Grand potential of free fermions on the hexagonal close-packed lattice at T = 1/2

The infinite hexagonal close-packed lattice has sites A and B in each cell (r₁,r₂,r₃). The bonds are A–A(1,0,0), A–A(0,1,0), A–A(1,−1,0), A–B, A–B(1,0,0), A–B(0,1,0), A–B(0,0,−1), A–B(1,0,−1), A–B(0,1,−1), B–B(1,0,0), B–B(0,1,0), B–B(1,−1,0) and their translates, where a bare letter means cell 0. Spinless fermions hop with the one-particle matrix h, whose elements are −1 on every bond, with site energies 2 measured from the chemical potential. With Boltzmann's constant 1, bound W = 1 − T ln 2 − Ω, where Ω is the grand potential per site.

Bounds are rounded outwards (lower ones down, upper ones up), and the gaps between them come from the printed numbers.

Over h's eigenvalues ε, Ω = ⟨ε⟩/2 − T⟨ln 2cosh(ε/2T)⟩. So W is the mean of g(x) = (1/2) ln cosh(√x) over the spectrum of x = h². As a sum of T ln(1 + x/ν²) over Matsubara frequencies ν, g has derivatives of alternating sign. The largest absolute row sum of h is 14, so x ≤ 196.

Summing the squares in a row of hᵏ gives the diagonal of h²ᵏ.
h²: 2² + 12×1² = 16; h⁴: 16² + 6×4² + 2×3² + 18×2² + 18×1² = 460; h⁶: 12×33² + 32² + 24×9² + 42×6² + 6×5² + 36×3² + 6×2² + 18×1² = 18064.

For k = 0, 1, …, the moments mₖ = ⟨xᵏ⟩ begin 1, 16, 460, 18064, 923164, 57954016, 4162333696, 323635959040. The means of (196 − x)xᵏ begin 180, 2676, 72096, 2617380, 122986128, 7196653440.

A Gauss, Radau or Lobatto rule replaces the spectrum by a few weighted nodes with the same moments up to order K, fixing none, one or both ends of x's range as nodes. The others are the roots of a polynomial that is orthogonal under the weight which vanishes at those ends. The rule integrates a Hermite interpolant of g, whose remainder has one sign, so rules with a node at 0 give lower bounds and the others upper bounds.
K = 1: Lobatto gives (45/49) g(0) + (4/49) g(196), so W ≥ 0.543.
   Gauss gives g(16), so W ≤ 1.654.
K = 2: Radau gives (51/115) g(0) + (64/115) g(115/4), so W ≥ 1.299.
   Radau gives 0.9937 g(223/15) + (17/2717) g(196) ≈ 1.572 + 0.042, so W ≤ 1.614.
K = 3: Lobatto gives 0.4116 g(0) + 0.587523 g(6008/223) + 0.0008732 g(196) ≈ 0 + 1.32117 + 0.00581, so W ≥ 1.326.
   Gauss, from the roots of 17x² − 892x + 6452, gives 0.79125 g(8.6637) + 0.20875 g(43.807) ≈ 0.8914 + 0.6185, so W ≤ 1.510.
K = 4: Radau, from the roots of 1613x² − 134608x + 2048903, gives 0.3110 g(0) + 0.6383 g(20.03) + 0.05070 g(63.42) ≈ 0 + 1.207 + 0.184, so W ≥ 1.391.
   Radau, from the roots of 40391x² − 1931941x + 12543581, gives 0.7457 g(7.748) + 0.25416 g(40.083) + 0.0001791 g(196) ≈ 0.7808 + 0.7165 + 0.0012, so W ≤ 1.499.
K = 5: Lobatto, from the roots of x² − 77.734x + 1116.2, gives 0.29708 g(0) + 0.63657 g(19.01) + 0.066316 g(58.73) + 3.4743×10⁻⁵ g(196) ≈ 0 + 1.167 + 0.231 + 0.0002, so W ≥ 1.398.
   Gauss, from the roots of 70795x³ − 7730692x² + 185565617x − 691772432, gives 0.5509 g(4.557) + 0.4300 g(27.97) + 0.01909 g(76.67) ≈ 0.401 + 0.988 + 0.077, so W ≤ 1.466.

Gaps are relative to the last row's midpoint, W ≈ 1.44, and some odd K are skipped.
K | W ≥ | W ≤ | gap/W
6 | 1.424 | 1.464 | 2.8%
7 | 1.427 | 1.454 | 1.9%
8 | 1.434 | 1.453 | 1.3%
10 | 1.4390 | 1.4465 | 0.52%
12 | 1.4408 | 1.4444 | 0.25%
14 | 1.4416 | 1.4433 | 0.12%
These rules and 14 exact moments took 0.4 s. The high-temperature series begins 4 − 115/6 + 9032/45 − 3923447/1260 ≈ −2928, with growing terms. At K = 8, knowing only x ≤ 392 gives W ≤ 1.453, and having no ceiling W ≤ 1.454, which multiply the gap by 1.0 and 1.1.

Now reverse the hopping's sign on the A–A(1,−1,0) and A–B(0,1,0) bonds.
At A, h²: 2² + 12×1² = 16; h⁴: 16² + 5×6² + 4×4² + 21×2² + 20×1² = 604.
At B, h²: 2² + 12×1² = 16; h⁴: 16² + 6² + 2×4² + 25×2² + 20×1² = 444.
The moments become 1, 16, 524, 22336, 1104924, 60216576, …, first differing at m₂. With the same K for both models, it takes K = 6 to prove that this raises Ω, by W ≤ 1.406 against the old bound, W ≥ 1.424.